An exciton in a spherical nanocrystal

An electron (1) and a hole (2) have the mass ratio m₂/m₁ = 3. In excitonic units, without image forces, H = −0.375∇₁² − 0.125∇₂² − 1/r₁₂, in the continuum ball r < 2, with ψ = 0 at its wall. Enclose E, the lowest L = 0 level.

Bounds are rounded outwards (lower ones, floors and orbital energies down, and upper ones and Ritz values up). Gaps and differences come from the printed numbers.

With T₁ and T₂ the kinetic terms, 0.6T₁ + 0.06T₂ − 1/r₁₂ is hydrogen-like with 1/μ = 0.465, so it's at least −μ/2 ≥ −1.076. The rest, with 0.4T₁ and 0.94T₂, has independent particles. Their orbitals, bounded by local energies and named as in hydrogen, put floors under the first levels. The last column is an estimate from above, from the largest basis below.
level | orbitals | their energies | floor | Ritz value
1 | 1s 1s | 0.370, 0.289 | −0.417 | 0.140
2 | 2p 2p | 0.757, 0.593 | 0.274 | 1.105
3 | 1s 2s | 0.370, 1.159 | 0.453 | 1.533
4 | 2s 1s | 1.480, 0.289 | 0.693 | 2.555
5 | 3d 3d | 1.245, 0.975 | 1.144 | 2.824
Given a floor ρ under level 2, Temple's inequality is E ≥ ⟨H⟩ − variance/(ρ − ⟨H⟩) for ⟨H⟩ < ρ. Lehmann's method optimizes it, and can use any later floor that exceeds the previous level's Ritz value, as at level 2.

Let x₁, x₂ and x₁₂ be the distances in units of the radius. Trial functions are (1 − x₁)(1 − x₂) times a polynomial Q in them.
Q = 1 has, in the unit ball, ⟨−½∇₁²⟩ = 5, ⟨−½∇₂²⟩ = 5 and ⟨1/x₁₂⟩ = 25/14. In H these count 0.1875, 0.0625 and −0.5 times. So ⟨H⟩ ≈ 0.9375 + 0.3125 − 0.8929, and E ≤ 0.358. That is above the floor 0.274, so Temple's bound is void.
Q = 4 + x₁ − 3x₁₂ has ⟨−½∇₁²⟩ = 15873/2927, ⟨−½∇₂²⟩ = 33231/5854 and ⟨1/x₁₂⟩ = 13817/5854. So ⟨H⟩ ≈ 1.0168 + 0.3548 − 1.1801, and E ≤ 0.192. With variance 0.3740, Temple subtracts 0.3740/0.0825: E ≥ −4.35, which is weaker than level 1's floor.
Q = −7 − 7x₁ − 4x₂ + 13x₁₂ + x₁² + 3x₁x₂ + 4x₂² + 4x₁x₁₂ − 2x₂x₁₂ − 6x₁₂² has ⟨−½∇₁²⟩ ≈ 5.80998, ⟨−½∇₂²⟩ ≈ 6.16082 and ⟨1/x₁₂⟩ ≈ 2.65152. So ⟨H⟩ ≈ 1.0894 + 0.3851 − 1.3258, and E ≤ 0.149. With variance 0.1018, Temple subtracts 0.1018/0.1253: E ≥ −0.664, which is weaker than level 1's floor.

All Q up to a given degree, with gaps relative to ⟨1/r₁₂⟩ ≈ 1.35:
degree | functions | level whose floor is used | Lehmann lower | Ritz upper | relative gap | seconds, given the integrals
0 | 1 | – | no bound | 0.358 | – | 0.003
1 | 4 | 2 | −3.9 | 0.190 | 3.0 | 0.007
2 | 10 | 2 | −0.56 | 0.1470 | 0.52 | 0.007
3 | 20 | 2 | 0.03 | 0.14051 | 0.082 | 0.008
4 | 35 | 2 | 0.126 | 0.13980 | 0.010 | 0.007
5 | 56 | 2 | 0.1377 | 0.139738 | 0.0015 | 0.01
7 | 120 | 2 | 0.13953 | 0.139731 | 1.5e-4 | 0.02
9 | 220 | 2 | 0.139695 | 0.139730 | 2.6e-5 | 0.03
The first of these printed bounds to beat the floor −0.417 is at degree 3.

At degree 5, keeping only some powers of x₁₂, with the best Ritz value standing for E:
powers | functions | Lehmann | Ritz | E − Lehmann | Ritz − E
0 only | 21 | no bound | 0.287 | – | 0.15
0, 2, 4 | 34 | −5.4 | 0.181 | 5.5 | 0.041
0, 1 | 36 | −1.7 | 0.162 | 1.8 | 0.022

The best function's kinetic energies are 1.094 and 0.3965 (uncertified). First-order theory gives π²/8 − 1.78607/2 ≈ 0.341, which misses a correlation energy of 0.20. As the radius varies:
radius | lower | upper
1.2 | 1.75950 | 1.75951
1.6 | 0.62152 | 0.62154
2 | 0.13969 | 0.13973